An electron in a nanocrystal of tetrahedral symmetry with 28 facets

In nm, the crystal is cut out by x + y ≤ 5, x + y − z ≤ 6 and 2x + y + z ≤ 8, with their images under permutations of x, y and z and changes of two signs. Bound the lowest eigenvalue λ of the continuum −∇² with hard walls, and the confinement energy 38.1λ/m meV for an effective mass of m = 0.04 electron masses.

Bounds are rounded outwards (lower ones down, upper ones up). Gaps, percentages and energies in meV come from the printed bounds.

facet | copies | corners | area | distance from (0, 0, 0) | copies×area/distance
x + y = 5 | 12 | (4, 1, −1), (1, 4, −1), (5/2, 5/2, 1/2) | 9√2/4 | 5√2/2 | 54/5
x + y − z = 6 | 4 | (1, 1, −4), (1, 4, −1), (4, 1, −1) | 9√3/2 | 2√3 | 9
2x + y + z = 8 | 12 | (4, 1, −1), (5/2, 5/2, 1/2), (2, 2, 2), (5/2, 1/2, 5/2), (4, −1, 1) | 7√6/2 | 4√6/3 | 63/2

The volume is 45 + 36 + 112 = 193, and a ball of that volume has a lower level (Faber–Krahn), so λ ≥ 0.7679. A trial state that is constant on scaled copies of the surface gives λ ≤ π²Σ(area/distance)/(3×volume) ≈ π²×51.300/(3×193.00), at most 0.8745.

The section at height z or −z has the area S = 42 − 4z² for 0 ≤ z ≤ 1/2, 127/3 − 4z/3 − 8z²/3 for 1/2 ≤ z ≤ 1, 154/3 − 40z/3 + z²/3 for 1 ≤ z ≤ 2, 30 + 8z − 5z² for 2 ≤ z ≤ 5/2 and 80 − 32z + 3z² for 5/2 ≤ z ≤ 4. By Faber–Krahn in the plane it costs at least V = (2.4048255…)²π/S, so the lowest level of −f″ + Vf is a lower bound. With each slab's least V, integrate −f″ + Vf = 0.698f downwards from f(4) = 0:

down to z | largest S | V ≥ | −f′/f
3.75 | 2.188 | 8.30 | 4.61
3.5 | 4.750 | 3.82 | 2.57
3.25 | 7.688 | 2.36 | 1.83
3 | 11.00 | 1.65 | 1.43
2.75 | 14.69 | 1.23 | 1.15
2.5 | 18.75 | 0.968 | 0.947
2.25 | 22.69 | 0.800 | 0.787
2 | 26.00 | 0.698 | 0.657
1.75 | 29.02 | 0.626 | 0.549
1.5 | 32.08 | 0.566 | 0.454
1.25 | 35.19 | 0.516 | 0.366
1 | 38.33 | 0.473 | 0.284
0.75 | 39.83 | 0.456 | 0.208
0.5 | 41.00 | 0.443 | 0.137
0.25 | 41.75 | 0.435 | 0.068
0 | 42.00 | 0.432 | 0.0014

With no node and f still growing at the middle, λ ≥ 0.698. Among states even under x ↔ y and x ↔ −y, Liu's Crouzeix–Raviart bound (10756 faces) puts the first two levels above 0.738 and 1.39. Given the second, Lehmann–Goerisch turns each Ritz upper bound into a lower one, here with polynomials on 54 tetrahedra:

degree | functions | lower | upper | gap/upper | time
2 | 63 | 0.763 | 0.820 | 7.0% | 20 ms
3 | 222 | 0.7929 | 0.7957 | 0.35% | 40 ms
4 | 538 | 0.79422 | 0.79491 | 0.087% | 80 ms
6 | 1857 | 0.79458 | 0.79471 | 0.016% | 0.5 s

With 0.79458 ≤ λ ≤ 0.79471, the energy is 756.83 to 756.97 meV, of which Faber–Krahn proves 97% and the slices 88%. The lowest level that is odd under x ↔ y lies in [1.6134, 1.6163], by the same method, so it is 779.8 to 782.7 meV higher.